Kerr modes with pair creation on a triangle with a tail

The a are boson annihilation operators, with no limit on the numbers n = a†a. Enclose the lowest eigenvalue E₀ of
  (a) H = a₁†²a₁² + 2a₂†²a₂² + a₃†²a₃² + 2a₄†²a₄² − (12a₁ + 12a₂ + 12a₃ + 12a₄ + a₁a₂ + 4a₁a₃ + 3a₂a₃ + 3a₃a₄ + h.c.)
  (b) H = 4a₁†a₁ + 4a₂†a₂ − 8a₃†a₃ + 4a₄†a₄ + a₁†²a₁² + a₂†²a₂² + a₃†²a₃² + a₄†²a₄² − (3a₁ + 3a₂ + 3a₃ + 3a₄ + 4a₁a₂ + 3a₁a₃ + 3a₂a₃ + 4a₃a₄ + h.c.)
  (c) H = −8a₁†a₁ − 8a₂†a₂ − 8a₄†a₄ + a₁†²a₁² + a₂†²a₂² + 2a₃†²a₃² + a₄†²a₄² − (4a₁ + 4a₂ + 4a₃ + 2a₄ + 3a₁a₂ + 2a₁a₃ + 2a₂a₃ + 2a₃a₄ + h.c.)
  (d) H = −8a₁†a₁ + a₂†a₂ + a₁†²a₁² + 2a₂†²a₂² + a₃†²a₃² + a₄†²a₄² − (12a₁ + 3a₂ + 3a₃ + 3a₄ + 2a₁a₂ + 2a₁a₃ + 6a₂a₃ + 3a₃a₄ + h.c.)

Bounds are rounded outwards (lower ones down, upper ones up). Percentages come from the rounded numbers as printed.

(a) With |A|² = A†A, put each term that changes the n's into a square:
  |a₁ − a₂†|² = 1 + a₁†a₁ + a₂†a₂ − (a₁a₂ + h.c.)
  4|a₁ − a₃†|² = 4 + 4a₁†a₁ + 4a₃†a₃ − (4a₁a₃ + h.c.)
  (1/2)|3a₂ − 2a₃†|² = 2 + (9/2)a₂†a₂ + 2a₃†a₃ − (3a₂a₃ + h.c.)
  (1/4)|3a₃ − 4a₄†|² = 4 + (9/4)a₃†a₃ + 4a₄†a₄ − (3a₃a₄ + h.c.)
  (6/5)|−5 + 2a₁|² = 30 + (24/5)a₁†a₁ − (12a₁ + h.c.)
  6|−2 + a₂|² = 24 + 6a₂†a₂ − (12a₂ + h.c.)
  (6/5)|−5 + 2a₃|² = 30 + (24/5)a₃†a₃ − (12a₃ + h.c.)
  6|−2 + a₄|² = 24 + 6a₄†a₄ − (12a₄ + h.c.)
Since a†²a² = n(n − 1), what is left is −119 and a function of each whole number n:
  n₁(n₁ − 1) − (49/5)n₁ ≥ −29, at n₁ = 5
  2n₂(n₂ − 1) − (23/2)n₂ ≥ −45/2, at n₂ = 3
  n₃(n₃ − 1) − (261/20)n₃ ≥ −987/20, at n₃ = 7
  2n₄(n₄ − 1) − 10n₄ ≥ −18, at n₄ = 3
The squares are nonnegative, so adding all this gives E₀ ≥ −237.85.

For an upper bound, take coherent states with α = (2.2, 1.8, 2.6, 1.6), which replace each a and a† by its α. Then ⟨H⟩ = 23.4256 + 2·10.4976 + 45.6976 + 2·6.5536 − 24·2.2 − 24·1.8 − 24·2.6 − 24·1.6 − 2·3.96 − 8·5.72 − 6·4.68 − 6·4.16 = −200.2944.

Hence −237.85 ≤ E₀ ≤ −200.2944, a gap of 19% of the trial energy's depth below the vacuum (at 0).

(b) Take
  4|a₁ − a₂†|² = 4 + 4a₁†a₁ + 4a₂†a₂ − (4a₁a₂ + h.c.)
  (1/2)|3a₁ − 2a₃†|² = 2 + (9/2)a₁†a₁ + 2a₃†a₃ − (3a₁a₃ + h.c.)
  (1/2)|3a₂ − 2a₃†|² = 2 + (9/2)a₂†a₂ + 2a₃†a₃ − (3a₂a₃ + h.c.)
  (2/3)|2a₃ − 3a₄†|² = 6 + (8/3)a₃†a₃ + 6a₄†a₄ − (4a₃a₄ + h.c.)
  (3/2)|−2 + a₁|² = 6 + (3/2)a₁†a₁ − (3a₁ + h.c.)
  (3/2)|−2 + a₂|² = 6 + (3/2)a₂†a₂ − (3a₂ + h.c.)
  |−3 + a₃|² = 9 + a₃†a₃ − (3a₃ + h.c.)
  (1/2)|−3 + 2a₄|² = 9/2 + 2a₄†a₄ − (3a₄ + h.c.)
What is left is −79/2 and
  n₁(n₁ − 1) − 6n₁ ≥ −12, at n₁ = 3
  n₂(n₂ − 1) − 6n₂ ≥ −12, at n₂ = 3
  n₃(n₃ − 1) − (47/3)n₃ ≥ −208/3, at n₃ = 8
  n₄(n₄ − 1) − 4n₄ ≥ −6, at n₄ = 2
So E₀ ≥ −833/6 ≥ −138.8334.

For an upper bound, take coherent states with α = (1.8, 1.8, 2.8, 1.6). Then ⟨H⟩ = 4·3.24 + 4·3.24 − 8·7.84 + 4·2.56 + 10.4976 + 10.4976 + 61.4656 + 6.5536 − 6·1.8 − 6·1.8 − 6·2.8 − 6·1.6 − 8·3.24 − 6·5.04 − 6·5.04 − 8·4.48 = −107.7856.

Hence −138.8334 ≤ E₀ ≤ −107.7856, a gap of 29% of the trial energy's depth below the vacuum (at 0).

(c) Take
  3|a₁ − a₂†|² = 3 + 3a₁†a₁ + 3a₂†a₂ − (3a₁a₂ + h.c.)
  (1/3)|2a₁ − 3a₃†|² = 3 + (4/3)a₁†a₁ + 3a₃†a₃ − (2a₁a₃ + h.c.)
  (1/3)|2a₂ − 3a₃†|² = 3 + (4/3)a₂†a₂ + 3a₃†a₃ − (2a₂a₃ + h.c.)
  (1/3)|3a₃ − 2a₄†|² = 4/3 + 3a₃†a₃ + (4/3)a₄†a₄ − (2a₃a₄ + h.c.)
  (4/3)|−3 + a₁|² = 12 + (4/3)a₁†a₁ − (4a₁ + h.c.)
  (4/3)|−3 + a₂|² = 12 + (4/3)a₂†a₂ − (4a₂ + h.c.)
  2|−2 + a₃|² = 8 + 2a₃†a₃ − (4a₃ + h.c.)
  |−2 + a₄|² = 4 + a₄†a₄ − (2a₄ + h.c.)
What is left is −139/3 and
  n₁(n₁ − 1) − (41/3)n₁ ≥ −161/3, at n₁ = 7
  n₂(n₂ − 1) − (41/3)n₂ ≥ −161/3, at n₂ = 7
  2n₃(n₃ − 1) − 11n₃ ≥ −21, at n₃ = 3
  n₄(n₄ − 1) − (31/3)n₄ ≥ −32, at n₄ = 6
So E₀ ≥ −620/3 ≥ −206.6667.

For an upper bound, take coherent states with α = (2.6, 2.6, 1.6, 2.2). Then ⟨H⟩ = −8·6.76 − 8·6.76 − 8·4.84 + 45.6976 + 45.6976 + 2·6.5536 + 23.4256 − 8·2.6 − 8·2.6 − 8·1.6 − 4·2.2 − 6·6.76 − 4·4.16 − 4·4.16 − 4·3.52 = −170.072.

Hence −206.6667 ≤ E₀ ≤ −170.072, a gap of 22% of the trial energy's depth below the vacuum (at 0).

(d) Take
  (1/3)|2a₁ − 3a₂†|² = 3 + (4/3)a₁†a₁ + 3a₂†a₂ − (2a₁a₂ + h.c.)
  2|a₁ − a₃†|² = 2 + 2a₁†a₁ + 2a₃†a₃ − (2a₁a₃ + h.c.)
  (1/2)|4a₂ − 3a₃†|² = 9/2 + 8a₂†a₂ + (9/2)a₃†a₃ − (6a₂a₃ + h.c.)
  (1/4)|3a₃ − 4a₄†|² = 4 + (9/4)a₃†a₃ + 4a₄†a₄ − (3a₃a₄ + h.c.)
  4|−3 + a₁|² = 36 + 4a₁†a₁ − (12a₁ + h.c.)
  (3/2)|−2 + a₂|² = 6 + (3/2)a₂†a₂ − (3a₂ + h.c.)
  (3/2)|−2 + a₃|² = 6 + (3/2)a₃†a₃ − (3a₃ + h.c.)
  (3/2)|−2 + a₄|² = 6 + (3/2)a₄†a₄ − (3a₄ + h.c.)
What is left is −135/2 and
  n₁(n₁ − 1) − (46/3)n₁ ≥ −200/3, at n₁ = 8
  2n₂(n₂ − 1) − (23/2)n₂ ≥ −45/2, at n₂ = 3
  n₃(n₃ − 1) − (41/4)n₃ ≥ −63/2, at n₃ = 6
  n₄(n₄ − 1) − (11/2)n₄ ≥ −21/2, at n₄ = 3
So E₀ ≥ −596/3 ≥ −198.6667.

For an upper bound, take coherent states with α = (2.8, 1.8, 2.2, 1.8). Then ⟨H⟩ = −8·7.84 + 3.24 + 61.4656 + 2·10.4976 + 23.4256 + 10.4976 − 24·2.8 − 6·1.8 − 6·2.2 − 6·1.8 − 4·5.04 − 4·6.16 − 12·3.96 − 6·3.96 = −161.176.

Hence −198.6667 ≤ E₀ ≤ −161.176, a gap of 23% of the trial energy's depth below the vacuum (at 0).